Building the Kantorovich potential of four electrons on 9 sites of a triangular lattice

A finite lattice model has four electrons, at most one per site. Along two unit vectors at 60°, the sites are A (2,0), B (1,1), C (2,1), D (1,2), E (1,3), F (2,3), G (3,3), H (0,4), J (1,4):

   A
  B C
   D
    E F G
   H J

The Coulomb pair energy 100/r is rounded to w = 100, 58, 50, 38, 33, 29, 28 at squared distances r² = 1, 3, 4, 7, 9, 12, 13. The mean occupations are ρ = A 0.35, B 0.55, C 0.55, D 0.95, E 0.55, F 0.3, G 0.15, H 0.35, J 0.25. A plan is a mixture of configurations (lists of occupied sites) with these means, and V is the least mean repulsion of any plan. No quantum state with these occupations has less.

The pair energies are
    B   C   D   E   F   G   H   J
A 100 100  58  38  33  28  29  28
B     100 100  50  38  29  38  33
C         100  58  50  38  38  38
D             100  58  38  58  50
E                 100  50 100 100
F                     100  58 100
G                          38  58
H                             100

Given any potential u on the sites, call a configuration's repulsion minus its sum of u its net energy. If c is the lowest of the 126 net energies, averaging gives V ≥ c + Σ u_i ρ_i. Start from the Hartree potential Σ_{j≠i} w_ij ρ_j, rounded: u = A 217, B 250, C 260, D 241, E 265, F 230, G 168, H 210, J 225. The lowest is BCFH, with c = 322 − 250 − 260 − 230 − 210 = −628, so V ≥ −628 + 955.1 = 327.1.

If every lowest configuration has at most k electrons in a set S, but ρ(S) > k, raising u on S by δ gains δ(ρ(S) − k), until a fuller configuration ties. Each step scans many sets for an S with a large gain. It lists the configurations that are lowest, then one that ties with them soonest and its present net energy.
1. S = CD has ρ = 1.5 but gets 1 from BCFH. CDFH has 2 there, at 362 − 260 − 241 − 230 − 210 = −579, so δ = 49. Now u = (217, 250, 309, 290, 265, 230, 168, 210, 225), c = −677, V ≥ 351.6.
2. S = ABDEH has ρ = 2.75 but gets 2 from BCFH, CDFH. ADFH has 3 there, at 294 − 217 − 290 − 230 − 210 = −653, so δ = 24. Now u = (241, 274, 309, 314, 289, 230, 168, 234, 225), c = −725, V ≥ 369.6.
3. S = DE has ρ = 1.5 but gets at most 1 from ADFH, BCFH, CDFH. ADEG has 2 there, at 312 − 241 − 314 − 289 − 168 = −700, so δ = 25. Now u = (241, 274, 309, 339, 314, 230, 168, 234, 225), c = −750, V ≥ 382.1.
4. S = BD has ρ = 1.5 but gets 1 from ADEG, ADFH, CDFH. BCDE has 2 there, at 508 − 274 − 309 − 339 − 314 = −728, so δ = 22. Now u = (241, 296, 309, 361, 314, 230, 168, 234, 225), c = −772, V ≥ 393.1.
5. S = J has ρ = 0.25 but gets none from ADEG, ADFH, BCDE, BDEG, CDFH. BCDJ has 1 there, at 421 − 296 − 309 − 361 − 225 = −770, so δ = 2. Now u = (241, 296, 309, 361, 314, 230, 168, 234, 227), c = −772, V ≥ 393.6.
6. S = EHJ has ρ = 1.15 but gets 1 from ADEG, ADFH, BCDE, BCDJ, BDEG, CDFH. ADEJ has 2 there, at 374 − 241 − 361 − 314 − 227 = −769, so δ = 3. Now u = (241, 296, 309, 361, 317, 230, 168, 237, 230), c = −775, V ≥ 394.05.

The lowest configurations can now be mixed into ρ, and such a plan attains the bound:
probability | configuration | repulsion | sum of u
0.25 | BCDE | 100 + 100 + 50 + 100 + 58 + 100 = 508 | 1283
0.2 | ADFH | 58 + 33 + 29 + 58 + 58 + 58 = 294 | 1069
0.15 | BCDJ | 100 + 100 + 33 + 100 + 38 + 50 = 421 | 1196
0.1 | ADEJ | 58 + 38 + 28 + 100 + 50 + 100 = 374 | 1149
0.1 | BDEG | 100 + 50 + 29 + 100 + 38 + 50 = 367 | 1142
0.1 | CDFH | 100 + 50 + 38 + 58 + 58 + 58 = 362 | 1137
0.05 | ADEG | 58 + 38 + 28 + 100 + 38 + 50 = 312 | 1087
0.05 | BCEH | 100 + 50 + 38 + 58 + 38 + 100 = 384 | 1159
Hence V = 0.25·508 + 0.2·294 + 0.15·421 + 0.1·374 + 0.1·367 + 0.1·362 + 0.05·312 + 0.05·384 = 394.05, which is 83.84 below the mean field, Σ_{i<j} w_ij ρ_i ρ_j ≈ 477.89. Relative to that 83.84, the gap was 80% initially, 51% after step 1, 14% after step 3 and 0.54% after step 5.